A two-dimensional donor with Rashba and Dresselhaus couplings

In effective atomic units, H = ½p² + 1.5σ_xp_y − ½σ_yp_x − 1/r, with Pauli matrices σ. The Rashba and Dresselhaus constants are 1 and 0.5, with x along [110]. Enclose E, the second level with J_z = L_z + σ_z/2 ≡ 1/2 mod 2, in the 2D continuum.

Bounds are rounded outwards (lower ones down, upper ones up). Gaps and percentages come from the printed numbers.

Without the attraction, H₀ has the lowest band ½p² − √((1.5p_y)² + (½p_x)²). Its minimum is at |p| = 1.5, where the energy is E₀ = −1.5²/2 = −1.125.

Giving 0.15p² to the attraction puts its second level in this sector, n = 3/2, at −(2/9)/0.3. Then the band of H₀ − 0.15p² starts at −1.5²/1.4 = −45/28. Together, E ≥ −2.3479.

To prove E ≥ ε, show that H − ε has at most one negative eigenvalue. For a share t of the kinetic energy, write H − ε = [t(p² + λ²)/2 − 1/r] + W. The bracket is diagonal in the Sturmians, which are Coulomb functions with the common exponent λ and ⟨1/r⟩ = 1. Its entries are tλn − 1, with n = radial nodes + |m| + ½, so only the first few are negative. If W ≥ 0, then W ≥ WP(PWP)⁻¹PW for any projector P (Aronszajn), and with P on a few Sturmians that leaves a finite matrix.

Now P takes all Sturmians with n ≤ N. The upper bound is Rayleigh–Ritz's in the same shells, with its own λ, and both are checked in interval arithmetic.
N | functions | λ | t | lower | upper | gap/binding | seconds, given λ
3/2 | 4 | 1.9 | 0.25 | −1.96 | −0.2 | 6.5 | 0.008
5/2 | 9 | 1.9 | 0.19 | −1.74 | −0.96 | 2.9 | 0.008
9/2 | 25 | 1.9 | 0.13 | −1.53 | −1.27 | 0.97 | 0.01
13/2 | 49 | 1.9 | 0.102 | −1.441 | −1.360 | 0.30 | 0.02
19/2 | 100 | 1.5 | 0.115 | −1.4010 | −1.3890 | 0.045 | 0.03
27/2 | 196 | 1.5 | 0.11 | −1.39472 | −1.39404 | 0.0025 | 0.04
39/2 | 400 | 1.5 | 0.11 | −1.3943550 | −1.3943494 | 2.1e-5 | 0.2
49/2 | 625 | 1.5 | 0.11 | −1.394352198 | −1.394352112 | 3.2e-7 | 0.5
The binding energy obeys 0.269352112 ≤ E₀ − E ≤ 0.269352198, and relative gaps use its lower end. The earlier lower bound falls short of the best upper one by 354% (shared kinetic energy).

Keeping only the lowest angular momenta, at N = 27/2 and the same λ, with t searched afresh:
max abs(m) | its weight in ψ at N = 49/2 (uncertified) | lower | upper
0 | 0.0422 | −2.6 | −0.2
1 | 0.1933 | −2.00 | −0.98
2 | 0.2314 | −1.72 | −1.20
3 | 0.1970 | −1.61 | −1.29
4 | 0.1540 | −1.52 | −1.325

The best Ritz function's moments (uncertified) are ⟨1/r⟩ ≈ 0.568, ⟨r⟩ ≈ 2.57, ⟨σ_xp_y⟩ ≈ −1.42 and ⟨σ_yp_x⟩ ≈ 0.167.

Other levels, bounded the same way:
sector | level | lower | upper | level − E ≥ | ≤
J_z ≡ 1/2 mod 2 | 1 | −3.19208 | −3.19207 | −1.79773 | −1.79771

Varying a factor on the coupling:
factor | E₀ | binding at least | at most
0.3 | −0.10125 | 0.25915 | 0.25916
0.7 | −0.55125 | 0.27666 | 0.27667
1 | −1.125 | 0.26935 | 0.26936
1.4 | −2.205 | 0.25864 | 0.25927
So the binding energy isn't monotonic in it.